Delsarte–Yudin bounds for 23 axes on ℝP³ with the double-Gaussian potential exp(−2.5r²) − 0.25 exp(−0.625r²)

N = 23 undirected axes in ℝ⁴ act as classical particles. Two at an angle θ have the distance r = sin θ. (As unit quaternions they are orientations of a rigid body, and θ is half the rotation angle.) The energy E sums exp(−2.5r²) − 0.25 exp(−0.625r²) over all 253 pairs, and E₀ is its minimum. Particles may coincide.

Bounds are rounded outwards (lower ones down, upper ones up). Gaps and the slack on the trial come from the printed bounds.

Write exp(−2.5r²) − 0.25 exp(−0.625r²) as f(t), with t = cos²θ. The zonal polynomials of ℝP³ are P₁ = (4t − 1)/3, P₂ = (16t² − 12t + 1)/5, P₃ = (64t³ − 80t² + 24t − 1)/7, P₄ = (256t⁴ − 448t³ + 240t² − 40t + 1)/9, P₅ = (1024t⁵ − 2304t⁴ + 1792t³ − 560t² + 60t − 1)/11, … By the addition theorem, each structure factor S_k = 1 + (2/23) Σ_pairs P_k(t) is a sum of squares. For h = Σ c_k P_k,
E = 264.5 c₀ − 11.5 h(1) + Σ_pairs (f − h) + 11.5 Σ_(k≥1) c_k S_k,
so E₀ ≥ 264.5 c₀ − 11.5 h(1) if h ≤ f and c₁, c₂, … ≥ 0. Numerically f = 0.0350 + 0.378 P₁ + 0.243 P₂ + 0.0753 P₃ + 0.0155 P₄ + 0.00239 P₅ + 0.000297 P₆ + (3.08×10⁻⁵) P₇ + (2.73×10⁻⁶) P₈ + … No coefficient with 1 ≤ k ≤ 20 is below −10⁻⁵.

Linear programs find h, and interval arithmetic proves h ≤ f. The dual optimum (uncertified) gives a particle w partners at each contact point t, and its first negative S_k shows the least degree worth trying next.
degree | t (w) with w ≥ 0.01 | f(t) | lower bound | next S_k ≤ −0.002 (k ≤ 20) | seconds
1 | 0.216 (22) | −0.012 | −3.12 | S₂ = −2.7 | 0.05
2 | 0 (10), 0.395 (12) | −0.052, 0.049 | 0.845 | S₃ = −0.52 | 0.05
3 | 0.034 (11.8), 0.428 (10.2) | −0.047, 0.064 | 1.0854 | S₆ = −0.70 | 0.05
6 | 0 (5.7), 0.078 (6.5), 0.432 (9.8) | −0.052, −0.041, 0.066 | 1.0925 | – | 0.06

The best of 300 descents has, numerically, 10 kinds of site, with t from 0.0003 to 0.569. Its S_k start 8.6×10⁻⁵, 0.0030, 0.020, 2.5, 0.79, 0.39, 1.1, 1.5. Its verified energy gives 1.0925 ≤ E₀ ≤ 1.1250. Random positions average 8.849, so the correlation energy (the amount that the upper bound saves) is 7.724. Relative to the correlation energy, the gap is 55% at degree 1, 3.6% at 2, 0.51% at 3 and 0.42% at 6.

A short certificate is exactly
h = 0.03205 + 0.3577 P₁ + 0.208 P₂ + 0.0436 P₃ + 0.001 P₆,
with h ≤ f proved on 9 subintervals. It has h(1) = 0.64235 against f(1) = 0.75, so E₀ ≥ 1.0902. Its slack on the trial is 0.0348. From unrounded values, the S_k supply 63.3% of that, including S₂ (20.7%), S₃ (28.5%) and S₆ (13.1%). The table shares out the rest, assigning the trial's pairs to the nearest local minimum of f − h.
t | P₁, P₂, P₃, P₆ | f | h | pairs | share of slack
0 | −0.333, 0.2, −0.143, 0.077 | −0.05173 | −0.05173 | 89 | 2.4%
0.075 | −0.233, 0.038, 0.054, −0.072 | −0.04122 | −0.04123 | 49 | 5.4%
0.432 | 0.243, −0.24, −0.057, −0.102 | 0.06642 | 0.06641 | 115 | 28.9%

The same h gives E₀ ≥ 0.016025N² − 0.321175N for every N.
N | lower | upper
21 | 0.322 | 0.425
22 | 0.6902 | 0.7264
23 | 1.0902 | 1.1250
24 | 1.5222 | 1.5400
25 | 1.9862 | 2.0252